The Lipkin–Meshkov–Glick model with 50 fermions: bounds from sums of squares

50 fermions occupy two 50-fold levels a distance 20 apart, in the multiplet of largest quasi-spin. They have the pair-scattering term −(S₊² + S₋²)/2, an exchange term −0.5 (S_x² + S_y²) and a one-body mixing −12 S_x. On the 51 states of S = 25, with [S_x, S_y] = iS_z,
H = −1.5 S_x² + 0.5 S_y² − 12 S_x + 20 S_z.
Bound the lowest eigenvalue E.

Bounds are rounded outwards (lower ones down, upper ones up). Gaps and percentages come from the printed numbers, unless stated otherwise.

A coherent state along the unit vector n has ⟨S_x²⟩ = 612.5 n_x² + 12.5, so ⟨H⟩ = −918.75 n_x² + 306.25 n_y² − 300 n_x + 500 n_z − 12.5. At n = (√0.945711, 0, −0.233), E ≤ −1289.615. At the unrounded minimum the curvatures of ⟨H⟩/S are 81.850 and 110.34, so harmonic fluctuations would lower its −1289.6150 by (√110.34 − √81.850)²/4, to −1290.1458 (uncertified). With m the projection on the unrounded best n, the states m = 24 and 23 lie 96.1 and 189 above m = 25, and |⟨25|H|23⟩| ≈ 10.2. Mixing m ≥ 23 gives E ≤ −1290.1617, m ≥ 21 gives E ≤ −1290.1672 and m ≥ 17 gives E ≤ −1290.1673.

Berezin–Lieb. H is an integral over coherent-state projectors, which resolve the identity, of a function found by S_x → 26 n_x and S_x² → 26·26.5 n_x² − 13. So E is at least that function's minimum on the sphere. The function is −1033.5 n_x² + 344.5 n_y² − 312 n_x + 520 n_z + 13. Adding 1193.348 (n² − 1) and completing squares, E ≥ 13 − 1193.348 − 156²/159.848 − 260²/1193.348 ≥ −1389.240.

Real squares. Adding 1.742 times the Casimir S_x² + S_y² + S_z² = 650 gives H + 1132.3 = 0.242 S_x² + 2.242 S_y² + 1.742 S_z² − 12 S_x + 20 S_z. Completing each square, E ≥ −1132.3 − 6²/0.242 − 10²/1.742 ≥ −1338.466. Equality would need the sharp values S_x ≈ 24.8, S_y = 0 and S_z ≈ −5.74, against ΔS_y ΔS_z ≥ |⟨S_x⟩|/2 ≈ 12.4.

Complex squares are positive too, and bring in the commutators:
A = 0.2071 S_x − 0.0564 iS_y − 5.03285, A†A = 0.04289041 S_x² + 0.00318096 S_y² − 2.08460647 S_x + 0.01168044 S_z + 25.3295791225,
B = 1.7071 S_z − 1.9343 iS_y + 9.9718, B†B = 3.74151649 S_y² + 2.91419041 S_z² − 3.30204353 S_x + 34.04571956 S_z + 99.43679524.
With 1.7071 times the Casimir,
H + 1109.615 = 0.2071 S_x² + 2.2071 S_y² + 1.7071 S_z² − 12 S_x + 20 S_z = A†A/0.2071 + B†B/1.7071 + r S_y² − 5.03285²/0.2071 − 9.9718²/1.7071,
where r = 2.2071 − 0.0564²/0.2071 − 1.9343²/1.7071 ≈ 2.1×10⁻⁶ > 0. So E ≥ −1109.615 − 5.03285²/0.2071 − 9.9718²/1.7071 ≥ −1290.1700.

Diagonalization gives E ≤ −1290.167350, which is about 0.552 below the best coherent state's −1289.6150. Gaps are shares of that 0.552. The ground state's unrounded moments give ⟨A†A/0.2071⟩ ≈ 0.0026, ⟨B†B/1.7071⟩ ≈ 3.3×10⁻⁵ and ⟨r S_y²⟩ ≈ 2.3×10⁻⁵. The harmonic estimate is too high by 3.9%. The best sums of squares of polynomials of degree d in the spin give these bounds, beside the (uncertified) moments of their dual solutions. Each row has its own certificate, which isn't printed, so d = 1 can beat the rounded squares above.
d | operators | E ≥ | gap | ⟨S_x²⟩ | ⟨S_y²⟩ | ⟨S_z²⟩ | ⟨S_x⟩ | ⟨S_z⟩ | time
1 | 4 | −1290.169966 | 0.47% | 591.39 | 10.72 | 47.89 | 24.30 | −5.84 | 20 ms
2 | 9 | −1290.167351 | 0.00018% | 591.39 | 10.73 | 47.88 | 24.30 | −5.84 | 60 ms
exact | – | −1290.167351 | – | 591.39 | 10.73 | 47.88 | 24.30 | −5.84 | –

For other spins, with the linear terms multiplied by S/25, the energy, that scale and each method's gap are below. The row S = 25 uses the figures above, and the others unrounded ones.
S | E ≤ | scale | Berezin–Lieb | real squares | d = 1 | d = 2
6 | −73.484 | 0.146 | 17174% | 7883% | 1.0% | ≤0.01%
25/2 | −321.384 | 0.284 | 17736% | 8480% | 0.81% | ≤0.01%
25 | −1290.167 | 0.552 | 17948% | 8750% | 0.47% | 0.00018%
50 | −5170.031 | 1.09 | 18025% | 8873% | 0.25% | ≤0.01%
100 | −20698.947 | 2.16 | 18064% | 8938% | 0.13% | ≤0.01%